Density-matrix bounds for HMgLi as the orbital space grows

The model geometry is linear, with these bond lengths in Å: Li–Mg 2.80; Mg–H 1.75. H(M) is the Coulomb Hamiltonian of 4 electrons in the 2 highest filled orbitals of restricted Hartree–Fock/cc-pVTZ and the first M − 2 of their MP2 natural virtual orbitals, with 6 inner orbitals (4 a₁, 1 b₁, 1 b₂) kept full. This finite model is defined by its integrals in double precision, and its lower bounds say nothing about the continuum.

Orbitals (C2v labels; main atomic weights; outer means beyond the valence shells):
1 (a₁): σ(Mg–H); H 1s 63%, Mg 3s 32%
2 (a₁): σ(Li–Mg); Li 2s 44%, Mg 3s 23%, Mg 3p 15%
3 (b₁), 4 (b₂): π(Li–Mg); Mg 3p 42%, Li 2p 31%, non-valence 27%
5 (a₁): σ*(Li–Mg, Mg–H); Mg 3s 41%, Li 2s 28%
6 (a₁): σ*(Li–Mg, Mg–H); Mg 3p 49%, Li 2s 14%, non-valence 29%
7 (b₁), 8 (b₂): outer π
9 (a₁), 10 (a₁): outer σ
11 (b₁), 12 (b₂): partly outer π
13 (a₁), 14 (a₂): outer δ
15 (a₁): partly outer σ

E(M) is its lowest singlet eigenvalue, in millihartree (mEh) from the Hartree–Fock determinant Φ, at −207.6135 hartree. How tight are the lower bounds at M = 4, 5, 6, 8, 10, 12 and 15, and does a bound for one space hold in the next?

Energy bounds are rounded outwards (lower ones down, upper ones up), and the tabulated MP2, CCSD and CCSD(T) energies towards E. The gaps and percentages that follow come from the printed numbers, and are rounded up where marked ≤.

⟨H⟩ is linear in the one- and two-electron density matrices (the moments), so its minimum under conditions that every state obeys is a lower bound, here certified in interval arithmetic. The minimizing moments are called the optimum. With annihilators a, occupations n = a†a and their total N, ⟨B†B⟩ ≥ 0 for any linear combination B of monomials aa (D), a†a† (Q) or a†a (G). For aaa (T1) or a†aa (T2), the three-electron terms cancel in ⟨B†B + BB†⟩ ≥ 0. The moments are spin-invariant, and obey the sum rules ⟨X(N − 4)⟩ = ⟨XS_z⟩ = 0 for X = 1 or a†a.

The MP2 occupations of orbitals 3 to 15 are 0.016, 0.016, 0.014, 0.0098, 0.0055, 0.0055, 0.0052, 0.0041, 0.0014, 0.0014, 0.00083, 0.00083, 0.00069. Full CI gives the trial states Ψ, which are numerically exact.
M | determinants | totally symmetric singlet functions | distinct moments | E ≤
4 | C(4,2)² = 36 | 8 | 35 | −22.3497
5 | C(5,2)² = 100 | 19 | 76 | −31.1761
6 | C(6,2)² = 225 | 41 | 153 | −39.7957
8 | C(8,2)² = 784 | 104 | 352 | −52.8293
10 | C(10,2)² = 2,025 | 273 | 890 | −65.0261
12 | C(12,2)² = 4,356 | 504 | 1,599 | −67.258
15 | C(15,2)² = 11,025 | 1,185 | 3,687 | −68.025

Lower bounds, each with its gap over the correlation energy −E(M) and its seconds (– was not run):
M | DQ | DQG | DQG+T1 | DQG+T1+T2
4 | −22.693 (1.5%, 0.02) | −22.3499 (≤ 0.00090%, 0.03) | −22.3499 (≤ 0.00090%, 0.05) | −22.3499 (≤ 0.00090%, 0.08)
5 | −36.25 (16%, 0.03) | −31.611 (1.4%, 0.05) | −31.2256 (0.16%, 0.08) | −31.1762 (≤ 0.00033%, 0.2)
6 | −52.56 (32%, 0.04) | −40.775 (2.5%, 0.06) | −40.215 (1.1%, 0.1) | −39.7959 (≤ 0.00051%, 0.7)
8 | −86.2 (63%, 0.1) | −54.740 (3.6%, 0.2) | −54.320 (2.8%, 0.4) | −52.8483 (0.036%, 3.0)
10 | −104.8 (61%, 0.7) | −66.353 (2.0%, 1.0) | −66.206 (1.8%, 3.0) | −65.0541 (0.043%, 26)
12 | −110.5 (64%, 3.9) | −68.885 (2.4%, 5.6) | −68.710 (2.2%, 21) | –
15 | −112.4 (65%, 78) | −69.783 (2.6%, 138) | – | –

At M = 5 (moments are uncertified), the DQG optimum violates T1, for example on orbitals 2 [σ(Li–Mg)], 3, 4 [π(Li–Mg)] and 5 [σ*(Li–Mg, Mg–H)]. Take B₁ = a₅↓a₅↑a₃↑, B₂ = a₄↓a₄↑a₃↑ and B₃ = a₃↑a₂↓a₂↑ (braces are anticommutators).
rounded mean of | Ψ | DQG
{B₁†, B₁} = n₃↑n₅↑n₅↓ + (1−n₃↑)(1−n₅↑)(1−n₅↓) = 1 − n₃↑ − n₅↑ − n₅↓ + n₃↑n₅↑ + n₃↑n₅↓ + n₅↑n₅↓ | 0.9600 | 0.9631
{B₂†, B₂} = n₃↑n₄↑n₄↓ + (1−n₃↑)(1−n₄↑)(1−n₄↓) | 0.9402 | 0.9403
{B₃†, B₃} = n₂↑n₂↓n₃↑ + (1−n₂↑)(1−n₂↓)(1−n₃↑) | 0.0286 | 0.0280
{B₁†, B₂} = [n₃↑ + (1−n₃↑)]a†₅↑a†₅↓a₄↓a₄↑ = a†₅↑a†₅↓a₄↓a₄↑ | 0.0055 | 0.0077
{B₁†, B₃} = [n₃↑ + (1−n₃↑)]a†₅↑a†₅↓a₂↓a₂↑ = a†₅↑a†₅↓a₂↓a₂↑ | −0.0422 | −0.0522
{B₂†, B₃} = [n₃↑ + (1−n₃↑)]a†₄↑a†₄↓a₂↓a₂↑ = a†₄↑a†₄↓a₂↓a₂↑ | −0.1579 | −0.1576
For B = B₁ + 3B₂ + 17B₃, the last column gives ⟨B†B + BB†⟩ = 0.9631 + 9×0.9403 + 289×0.0280 + 6×0.0077 − 34×0.0522 − 102×0.1576 = −0.2860, against 0.1796 in Ψ. Alone, this 3×3 block gives E ≥ −31.599, closing 2.8% of the gap.

At M = 5, the DQG optimum violates T2, for example on orbitals 1 [σ(Mg–H)], 2 [σ(Li–Mg)] and 5 [σ*(Li–Mg, Mg–H)]. Take B₁ = a†₅↓a₂↑a₁↑ and B₂ = a†₂↓a₅↑a₁↑.
rounded mean of | Ψ | DQG
{B₁†, B₁} = n₁↑n₂↑(1−n₅↓) + (1−n₁↑)(1−n₂↑)n₅↓ = n₅↓ + n₁↑n₂↑ − n₁↑n₅↓ − n₂↑n₅↓ | 0.9306 | 0.9381
{B₂†, B₂} = n₁↑(1−n₂↓)n₅↑ + (1−n₁↑)n₂↓(1−n₅↑) | 0.0021 | 0.0010
{B₁†, B₂} = −[n₁↑ + (1−n₁↑)]a†₂↑a†₂↓a₅↓a₅↑ = −a†₂↑a†₂↓a₅↓a₅↑ | 0.0422 | 0.0522
In the last column the cross term's size exceeds the Cauchy–Schwarz limit √(0.9381×0.0010) = 0.0306. For B = B₁ − 12B₂, ⟨B†B + BB†⟩ = 0.9381 + 144×0.0010 − 24×0.0522 = −0.1707, against 0.2202 in Ψ. Alone, this 2×2 block gives E ≥ −31.538, closing 17% of the gap.

At M = 6, the DQG optimum violates T1, for example on orbitals 1 [σ(Mg–H)], 2 [σ(Li–Mg)] and 5, 6 [σ*(Li–Mg, Mg–H)]. Take B₁ = a₆↑a₁↓a₁↑, B₂ = a₆↓a₂↑a₁↑ and B₃ = a₅↓a₂↑a₁↑.
rounded mean of | Ψ | DQG
{B₁†, B₁} = n₁↑n₁↓n₆↑ + (1−n₁↑)(1−n₁↓)(1−n₆↑) = 1 − n₁↑ − n₁↓ − n₆↑ + n₁↑n₁↓ + n₁↑n₆↑ + n₁↓n₆↑ | 0.0159 | 0.0145
{B₂†, B₂} = n₁↑n₂↑n₆↓ + (1−n₁↑)(1−n₂↑)(1−n₆↓) | 0.0009 | 0.0035
{B₃†, B₃} = n₁↑n₂↑n₅↓ + (1−n₁↑)(1−n₂↑)(1−n₅↓) | 0.0004 | 0.0017
{B₁†, B₂} = [n₁↑ + (1−n₁↑)]a†₁↓a†₆↑a₆↓a₂↑ = a†₁↓a†₆↑a₆↓a₂↑ | 0.0007 | 0.0016
{B₁†, B₃} = [n₁↑ + (1−n₁↑)]a†₁↓a†₆↑a₅↓a₂↑ = a†₁↓a†₆↑a₅↓a₂↑ | −0.0018 | −0.0037
{B₂†, B₃} = [n₁↑n₂↑ − (1−n₁↑)(1−n₂↑)]a†₆↓a₅↓ = −(1 − n₁↑ − n₂↑)a†₆↓a₅↓ | 0.0002 | 0.0018
For B = B₁ − 2B₂ + 3B₃, the last column gives ⟨B†B + BB†⟩ = 0.0145 + 4×0.0035 + 9×0.0017 − 4×0.0016 − 6×0.0037 − 12×0.0018 = −0.0064, against 0.0071 in Ψ. Alone, this 3×3 block gives E ≥ −40.748, closing 2.8% of the gap.

At M = 6, the DQG optimum violates T2, for example on orbitals 1 [σ(Mg–H)] and 5, 6 [σ*(Li–Mg, Mg–H)]. Take B₁ = a†₅↓a₆↑a₁↑ and B₂ = a†₅↓a₅↑a₁↑.
rounded mean of | Ψ | DQG
{B₁†, B₁} = n₁↑(1−n₅↓)n₆↑ + (1−n₁↑)n₅↓(1−n₆↑) = n₅↓ − n₁↑n₅↓ + n₁↑n₆↑ − n₅↓n₆↑ | 0.0143 | 0.0138
{B₂†, B₂} = n₁↑n₅↑(1−n₅↓) + (1−n₁↑)(1−n₅↑)n₅↓ | 0.0027 | 0.0012
{B₁†, B₂} = [n₁↑(1−n₅↓) − (1−n₁↑)n₅↓]a†₆↑a₅↑ = (n₁↑ − n₅↓)a†₆↑a₅↑ | 0.0060 | 0.0056
In the last column the cross term's size exceeds the Cauchy–Schwarz limit √(0.0138×0.0012) = 0.0041. For B = B₁ − 2B₂, ⟨B†B + BB†⟩ = 0.0138 + 4×0.0012 − 4×0.0056 = −0.0038, against 0.0011 in Ψ. Alone, this 2×2 block gives E ≥ −40.671, closing 11% of the gap.

The best bounds enclose the fall in E at each step. The last two columns name the first trial state that lies below the smaller space's lower bound.
step | at least | at most | undercuts DQG | undercuts DQ
4 → 5 | −22.3499 − (−31.1761) = 8.8262 | −22.3497 − (−31.1762) = 8.8265 | M = 5 | M = 5
5 → 6 | −31.1762 − (−39.7957) = 8.6195 | −31.1761 − (−39.7959) = 8.6198 | M = 6 | M = 6
6 → 8 | −39.7959 − (−52.8293) = 13.0334 | −39.7957 − (−52.8483) = 13.0526 | M = 8 | M = 8
8 → 10 | −52.8483 − (−65.0261) = 12.1778 | −52.8293 − (−65.0541) = 12.2248 | M = 10 | none here
10 → 12 | −65.0541 − (−67.258) = 2.2039 | −65.0261 − (−68.710) = 3.6839 | M = 12 | none here
12 → 15 | −68.710 − (−68.025) = −0.685, but 0 since the spaces are nested | −67.258 − (−69.783) = 2.525 | none here | none here
So a bound does not carry over: the best one for M = 4, 5, 6, 8 or 10 is provably false in the next space.

Floating-point approximations, and the side of E(M) on which the bounds put them:
M | MP2 | CCSD | CCSD(T)
4 | −10.9 above | −22.3497 undecided | −22.3497 undecided
5 | −17.2 above | −31.145 above | −31.1608 above
6 | −22.6 above | −39.721 above | −39.761 above
8 | −32.2 above | −52.704 above | −52.781 above
10 | −41.5 above | −64.82 above | −64.955 above
12 | −43.8 above | −66.76 above | −67.106 above
15 | −45.3 above | −67.34 above | −67.82 above
With all 70 virtual orbitals, MP2 gives −53.6.